Conditions for an energy difference from 2-RDM bounds: 8 electrons in 6 orbitals of glycolonitrile with its O–C2 bond stretched to 2.00 Å

Glycolonitrile (C₂H₃NO, SMILES OCC#N, with its heavy atoms numbered from the left), with its O–C2 bond stretched from 1.41 to 2.00 Å. Bond lengths in Å: O–H5 0.96. We keep 8 electrons in 6 atom-centred combinations of RHF/6-31G orbitals, and freeze the other 22. They are 1 = sp(O→H5), 2 = s(H5), 3 = sp(O), 4 = p(O), 5 = p(O→C2), 6 = sp(C2→O).

H = Σ h_pq E_pq + ½ Σ (pq|rs)(E_pq E_rs − δ_qr E_ps), where E_pq = a_p†a_q + b_p†b_q, and a and b annihilate up and down electrons. Our bounds are for this finite model, defined by these rounded integrals, with h_pq = h_qp, (pq|rs) = (qp|rs) = (rs|pq) and all others zero. Repulsion integrals under 6 were replaced by their mean field. All energies are in millihartree.
h11 = −5499, h22 = −3238, h33 = −5245, h44 = −4897, h55 = −4960, h66 = −2532, h12 = −402, h13 = −323, h15 = −43, h16 = −61, h23 = −243, h25 = −74, h26 = −43, h35 = −180, h36 = −99, h45 = −1, h56 = −74
(11|11) = 1054, (11|22) = 542, (11|33) = 709, (11|44) = 775, (11|55) = 779, (11|66) = 301, (22|22) = 786, (22|33) = 377, (22|44) = 421, (22|55) = 416, (22|66) = 230, (33|33) = 886, (33|44) = 729, (33|55) = 721, (33|66) = 293, (44|44) = 770, (44|55) = 702, (44|66) = 301, (55|55) = 804, (55|66) = 349, (66|66) = 661
(12|12) = 18, (13|13) = 50, (14|14) = 77, (15|15) = 77, (23|23) = 14, (24|24) = 7, (25|25) = 8, (34|34) = 115, (35|35) = 104, (45|45) = 44, (56|56) = 9
(11|13) = 71, (11|16) = 8, (11|25) = 9, (11|35) = −9, (11|36) = 8, (11|56) = −22, (22|12) = 42, (22|13) = 37, (22|16) = 6, (22|23) = −54, (22|25) = −18, (22|26) = −12, (22|35) = −18, (33|12) = −30, (33|13) = −34, (33|15) = −47, (33|16) = 7, (33|23) = 49, (33|25) = 18, (33|35) = −7, (33|36) = 10, (33|56) = −20, (44|12) = −14, (44|13) = 31, (44|16) = 6, (44|23) = 23, (44|25) = 14, (44|35) = 17, (44|36) = 7, (44|56) = −15, (55|12) = −16, (55|13) = 20, (55|15) = 19, (55|16) = 6, (55|23) = 25, (55|25) = 20, (55|35) = 51, (55|56) = −14, (66|13) = −7, (66|15) = 20, (66|23) = 8, (66|25) = 17, (66|35) = 43, (66|36) = −15
(12|13) = 7, (12|23) = −7, (13|15) = −7, (13|23) = −14, (13|25) = −6, (13|35) = −31, (14|34) = 52, (14|45) = 13, (15|35) = 40, (15|56) = 6, (23|35) = 8, (24|34) = 11, (25|35) = 12, (34|45) = 21, (35|36) = −7, (35|56) = 7

Let Δ be the energy of the lowest doublet with 9 electrons less that of the lowest singlet with 8, which is the energy of attaching an electron within these orbitals. The difference of two lower bounds only estimates Δ. A rigorous window takes each lower bound against the other state's upper bound, so its width is the sum of the two gaps. Which conditions narrow it? The variational 2-RDM (two-electron reduced density matrix) lower bound, or bootstrap, is a semidefinite program. Its unknowns are the one- and two-body moments (expectation values), and it minimizes ⟨H⟩ under conditions that the true state meets. The moments that it finds, the minimizer, need not be those of any state. They can be taken real, and averaged over spin rotations. For an open shell, averaging over rotations makes the program smaller but the bound weaker. We start with the sum rules ⟨N⟩ = 8, ⟨E_pq N⟩ = 8⟨E_pq⟩ and ⟨S²⟩ = 0 for the singlet, or ⟨N⟩ = 9, ⟨E_pq N⟩ = 9⟨E_pq⟩ and ⟨S²⟩ = ¾ for the doublet, and with ⟨O†O⟩ ≥ 0 for every O that removes two electrons (the P condition), adds two (Q) or moves one (G). At each step we try further conditions, going on to larger ones, up to a limit, if none gains much. We shortlist them by their results, and from that list keep for both states the cheapest that narrows the window at least two thirds as much as the best. Where a cost differs between the states we give the larger.

For orbital 1, say, n1 = E11, q1 = n1 − 1, S1 is its spin, and z1 and s1 project on zero and single occupation. Numbers are computed in floating point unless they are called proved. Proved bounds are rounded outwards. Unproved energies and gains can be off by 1 in their last digit, as we round them so that they add up. Working uses the printed numbers, an expectation value given without working uses the unrounded moments, and a 0 may be a small number rounded.

The upper bounds come from trial states. Their main configurations are given as the number of electrons in each orbital, with their weights rounded down.
With 8 electrons, the lowest singlet eigenvector is at −22368.113, with 112211 35.5%, 202211 28.7%, 112220 13.2%, 202220 8.1%, 022211 4.5%, 202202 3.2%.
With 9 electrons, the lowest doublet eigenvector is at −22206.737, with 112221 39.0%, 202221 18.2%, 112212 15.9%, 202212 10.5%, 022221 9.1%, 022212 2.4%.
They put Δ at 161.376.

Step 1. P, Q and G leave gaps of 2.685 and 1.212. So the difference of the two lower bounds has an error of +1.473, and the window on Δ has width 3.897.

We look at the singlet. We show a few of the moments, rounded, in units of 10⁻⁴. We mostly pick ones that differ a lot from the trial state's, or that a test below depends on.
moment | meaning | trial state | minimizer
z4 | p(O) empty | 5 | 12
S1·S5 | spin correlation of sp(O→H5) and p(O→C2) | 146 | 236
S1·S6 | spin correlation of sp(O→H5) and sp(C2→O) | −162 | −253
S2·S6 | spin correlation of s(H5) and sp(C2→O) | 129 | 218
S4·S6 | spin correlation of p(O) and sp(C2→O) | 0 | −4
E23 | an electron from sp(O) to s(H5) | −51 | −45
E14² | a pair from p(O) to sp(O→H5) | −96 | −144
Against the trial state, the minimizer changes the terms of H that move no electrons by −3.00. Among the others, it saves most on moving a pair from p(O) to sp(O→H5) (−0.37), then an electron from sp(O) to s(H5) (−0.31), then an electron from sp(O) to p(O→C2) (−0.27).

To find the numbered tests, we scan thousands of simple inequalities at the minimizer, and pick a few that it breaks, favouring short ones with a large estimated gain.

(1) An odd number of electrons in sp(C2→O) leaves a net spin. With Y = q6 and T = 2 S4 + S6, Y + 2Tz is odd, so its square is at least 1, and averaging over rotations gives 3Y² + 4T² ≥ 3.
⟨Y²⟩ = ⟨1 − s6⟩ = 10000 − 6995 = 3005
⟨T²⟩ = ⟨3 s4 + ¾ s6 + 4 S4·S6⟩ = 3(2) + ¾(6995) + 4(−4) ≈ 5236
⟨3Y² + 4T² − 3⟩ = 3(3005) + 4(5236) − 30000 = −41, which is impossible. The trial state gives 0.3.

We look at the doublet.
moment | meaning | trial state | minimizer
S1·S5 | spin correlation of sp(O→H5) and p(O→C2) | 42 | 80
S2·S5 | spin correlation of s(H5) and p(O→C2) | −170 | −216
S5·S6 | spin correlation of p(O→C2) and sp(C2→O) | −148 | −163
E62 | an electron from s(H5) to sp(C2→O) | 515 | 567
E15² | a pair from p(O→C2) to sp(O→H5) | −96 | −136
Against the trial state, the minimizer changes the terms of H that move no electrons by −1.35. Among the others, it saves most on moving an electron from s(H5) to sp(C2→O) (−0.45), then a pair from p(O→C2) to sp(O→H5) (−0.31), then an electron from p(O→C2) to sp(C2→O) (−0.30).

Erdahl's T1 condition is ⟨O†O + OO†⟩ ≥ 0 for any sum O of products of three annihilators. The three-body terms cancel. T2 is like T1, but for products of a creator followed by two annihilators. T2′ extends T2 by letting each of its two squares add its own single annihilators, on any of the same orbitals, to O. Braces limit O to some orbitals. Three sets in braces give the orbitals for each of O's three factors. We can ask that a few orbitals have a positive reduced density matrix, with only the electron numbers and spins that the other orbitals can complete. Its higher moments are new unknowns, shared with any other condition on those orbitals.
A condition's cost is its number of Lagrange multipliers: one for an equation or inequality, and r(r + 1)/2 for each spin block with r rows, which makes 2034 for P, Q and G. Its gain is the rise in the bound when we add it and solve again.
To search for good orbitals for a type of condition, we estimate the gains of many choices for one state, solve with up to three of the most promising, and list the best for that state. Other candidates may just take the orbitals of a numbered test. In all we solve with 19 conditions, and list 8.
condition | cost | singlet's gain | doublet's gain | error | width
density matrix of {4,6} | 15 | 0.015 | 0.000 | +1.458 | 3.882
(1) for every choice of orbitals | 30 | 0.015 | 0.000 | +1.458 | 3.882
T1 on {1,2,5} | 37 | 0.021 | 0.000 | +1.452 | 3.876
T2 on {4,6} | 39 | 0.015 | 0.000 | +1.458 | 3.882
density matrix of {1,2,5} | 91 | 0.894 | 0.275 | +0.854 | 2.728
T2′ on {5}†{1,2}{1,2,5} | 111 | 0.145 | 0.000 | +1.328 | 3.752
T1 on {1,2,5,6} | 220 | 0.402 | 0.054 | +1.125 | 3.441
T2 on {1,5}†{1,5}{1,2,6} | 308 | 0.575 | 0.024 | +0.922 | 3.298
We keep the density matrix of {1,2,5}, and the gaps become 1.791 and 0.937.

Step 2. The singlet has the larger gap. The unit is now 10⁻⁵.
moment | meaning | trial state | minimizer
z4 | p(O) empty | 53 | 90
S1·S6 | spin correlation of sp(O→H5) and sp(C2→O) | −1621 | −1851
S2·S6 | spin correlation of s(H5) and sp(C2→O) | 1290 | 1474
S4·S6 | spin correlation of p(O) and sp(C2→O) | −2 | −29
E23 | an electron from sp(O) to s(H5) | −506 | −297

The negative eigenvalues of the whole T1 matrix, over spin orbitals, add up to −2471 in those units, with most weight on products of the orbitals 166 (15%), 255 (12%), 566 (8%) and 256 (7%). Those of T2 add up to −17044, led by 6†25 (7%), 5†16 (7%), 6†56 (3%) and 5†56 (3%).

(2) W = S4·S6 − S1·S4 vanishes unless p(O) has an unpaired electron. If only orbital 6 has one too, W ≥ −¾, and if only 1 has, W ≥ −¼. If both have, W is 0 in the quartet and ±½√3 in the doublets. So, rounding down, W ≥ −⅞ s4.
⟨⅞ s4 + S4·S6 − S1·S4⟩ = ⅞(11) + (−29) − 13 ≈ −32, which is impossible. The trial state gives 0.5.

(3) The spin of p(O) can't pair fully with p(O→C2) and sp(C2→O) at once. They have spin j ≤ 1, and its product with a spin ½ is at least −(j + 1)/2. So S4·(S5 + S6) ≥ −s4.
⟨s4 + S4·S5 + S4·S6⟩ = 11 + (−1) + (−29) = −19, which is impossible. The trial state gives 0.7.

Doublet or quartet limits O to that spin.
We solve with 19 conditions, and list 10. From a long list like this one we also drop some at random, but never the best of all for that state.
condition | cost | singlet's gain | doublet's gain | error | width
(3) alone | 1 | 0.011 | 0.000 | +0.843 | 2.717
(2) alone | 1 | 0.014 | 0.000 | +0.840 | 2.714
T2 on {4,6} | 39 | 0.013 | 0.000 | +0.841 | 2.715
T1 on {6}{2,6}{1,2,5} | 39 | 0.036 | 0.000 | +0.818 | 2.692
(3) for every choice of orbitals | 60 | 0.013 | 0.000 | +0.841 | 2.715
T2′ on {4,6} | 81 | 0.013 | 0.000 | +0.841 | 2.715
quartet T2 on {1,2,3,5,6}†{1,6}{2,6} | 120 | 0.127 | 0.004 | +0.731 | 2.597
T1 on {1,2,5,6} | 220 | 0.142 | 0.032 | +0.744 | 2.554
quartet T2 on {1,2,3,5}†{1,5,6}{2,5,6} | 300 | 0.531 | 0.121 | +0.444 | 2.076
T2′ on {1,2,5,6}†{5,6}{5,6} | 310 | 0.087 | 0.000 | +0.767 | 2.641
We keep quartet T2 on {1,2,3,5}†{1,5,6}{2,5,6}, and the gaps become 1.260 and 0.816.

Step 3. The singlet has the larger gap.
moment | meaning | trial state | minimizer
z4 | p(O) empty | 53 | 81
S1·S6 | spin correlation of sp(O→H5) and sp(C2→O) | −1621 | −1745
S2·S5 | spin correlation of s(H5) and p(O→C2) | −1637 | −1753
S4·S6 | spin correlation of p(O) and sp(C2→O) | −2 | −32
E23 | an electron from sp(O) to s(H5) | −506 | −293

(4) The spin of p(O) can't pair fully with sp(O) and sp(C2→O) at once. They have spin j ≤ 1. So S4·(S3 + S6) ≥ −s4.
⟨s4 + S3·S4 + S4·S6⟩ = 10 + 2 + (−32) = −20, which is impossible. The trial state gives 0.9.

(5) W = 2 S4·S6 + S2·S4 vanishes unless p(O) has an unpaired electron. If only orbital 6 has one too, W ≥ −3/2, and if only 2 has, W ≥ −¾. If both have, W is ¾ in the quartet and −¾ ± ½√3 in the doublets. So, rounding down, W ≥ −(13/8) s4.
⟨(13/8) s4 + 2 S4·S6 + S2·S4⟩ = (13/8)(10) + 2(−32) + 8 ≈ −40, which is impossible. The trial state gives 0.7.

We solve with 19 conditions, and list 11.
condition | cost | singlet's gain | doublet's gain | error | width
T2 on {4,6} | 39 | 0.020 | 0.000 | +0.424 | 2.056
(4) for every choice of orbitals | 60 | 0.016 | 0.000 | +0.428 | 2.060
density matrix of {3,4,6} | 91 | 0.024 | 0.000 | +0.420 | 2.052
(5) for every choice of orbitals | 120 | 0.022 | 0.000 | +0.422 | 2.054
density matrices of {1,4,6}, {3,4,6} and {4,5,6} | 273 | 0.028 | 0.004 | +0.420 | 2.044
quartet T2 on {1,3,5,6}†{1,5,6}{2,5,6} | 300 | 0.133 | 0.044 | +0.355 | 1.899
quartet T2 on {1,2,3,6}†{1,3,5}{2,3,5} | 300 | 0.006 | 0.022 | +0.460 | 2.048
T1 on {5,6}{1,5,6}{1,2,3,5} | 328 | 0.125 | 0.020 | +0.339 | 1.931
density matrix of {1,2,5,6} | 507 | 0.529 | 0.442 | +0.357 | 1.105
quartet T2 on {1,3,5,6}†{1,3,5,6}{2,3,5,6} | 820 | 0.508 | 0.133 | +0.069 | 1.435
T1 on {1,2,3,5,6} | 875 | 0.293 | 0.099 | +0.250 | 1.684
We keep the density matrix of {1,2,5,6}, and the gaps become 0.731 and 0.374.

Step 4. The singlet has the larger gap.
moment | meaning | trial state | minimizer
z4 | p(O) empty | 53 | 71
S3·S4 | spin correlation of sp(O) and p(O) | 0 | 11
S3·S6 | spin correlation of sp(O) and sp(C2→O) | −205 | −261
S4·S6 | spin correlation of p(O) and sp(C2→O) | −2 | −42
E13 | an electron from sp(O) to sp(O→H5) | 1140 | 1169

(6) The spin of sp(O) can couple to p(O) only while that holds one electron, and S3·S4 is −¾ in a singlet and ¼ in a triplet. So S3·S4 ≤ ¼ s4.
⟨¼ s4 − S3·S4⟩ = ¼(27) − 11 = −4.25, which is impossible. The trial state gives 0.7.

(7) W = 2 S4·S6 − 3 S3·S4 vanishes unless p(O) has an unpaired electron. If only orbital 6 has one too, W ≥ −3/2, and if only 3 has, W ≥ −¾. If both have, W is −¼ in the quartet and ¼ ± ½√19 in the doublets. So, rounding down, W ≥ −2 s4.
⟨2 s4 + 2 S4·S6 − 3 S3·S4⟩ = 2(27) + 2(−42) − 3(11) = −63, which is impossible. The trial state gives 1.9.

We solve with 22 conditions, and list 11.
condition | cost | singlet's gain | doublet's gain | error | width
(7) alone | 1 | 0.023 | 0.000 | +0.334 | 1.082
(6) alone | 1 | 0.003 | 0.000 | +0.354 | 1.102
(6) for every choice of orbitals | 30 | 0.003 | 0.000 | +0.354 | 1.102
T2 on {4,6} | 39 | 0.024 | 0.000 | +0.333 | 1.081
T2′ on {4}†{4}{5,6} | 58 | 0.039 | 0.000 | +0.318 | 1.066
(7) for every choice of orbitals | 120 | 0.024 | 0.000 | +0.333 | 1.081
T1 on {1,2,3,5,6} | 875 | 0.142 | 0.015 | +0.230 | 0.948
T1 on {1,2,3,4,5} | 875 | 0.032 | 0.032 | +0.357 | 1.041
T2′ on {1,3,4,6}†{1,6}{1,2,5,6} | 2040 | 0.189 | 0.011 | +0.179 | 0.905
all of T1 | 2695 | 0.305 | 0.074 | +0.126 | 0.726
quartet T2 | 4095 | 0.497 | 0.170 | +0.030 | 0.438
We keep quartet T2, and the gaps become 0.234 and 0.204.

For comparison, P, Q and G would leave 1.043 and 0.777 with all of T1 at a cost of 2695, or 0.050 and 0.012 with all of T2′ at a cost of 30201.

For the member of the multiplet with Sz = S, which S₊ annihilates, instead of the average over rotations, P, Q and G alone would cost 5772 and leave an energy gap of 0.181 for the doublet.

For the conditions that we kept, the Lagrange multipliers write H as a constant plus terms with nonnegative expectation values (a sum-of-squares certificate, too long to print). Rounding them and the trial states, checking in exact arithmetic and rounding the result outwards proves −22368.347 ≤ E(singlet) ≤ −22368.112 and −22206.941 ≤ E(doublet) ≤ −22206.736.
So 161.171 ≤ Δ ≤ 161.611.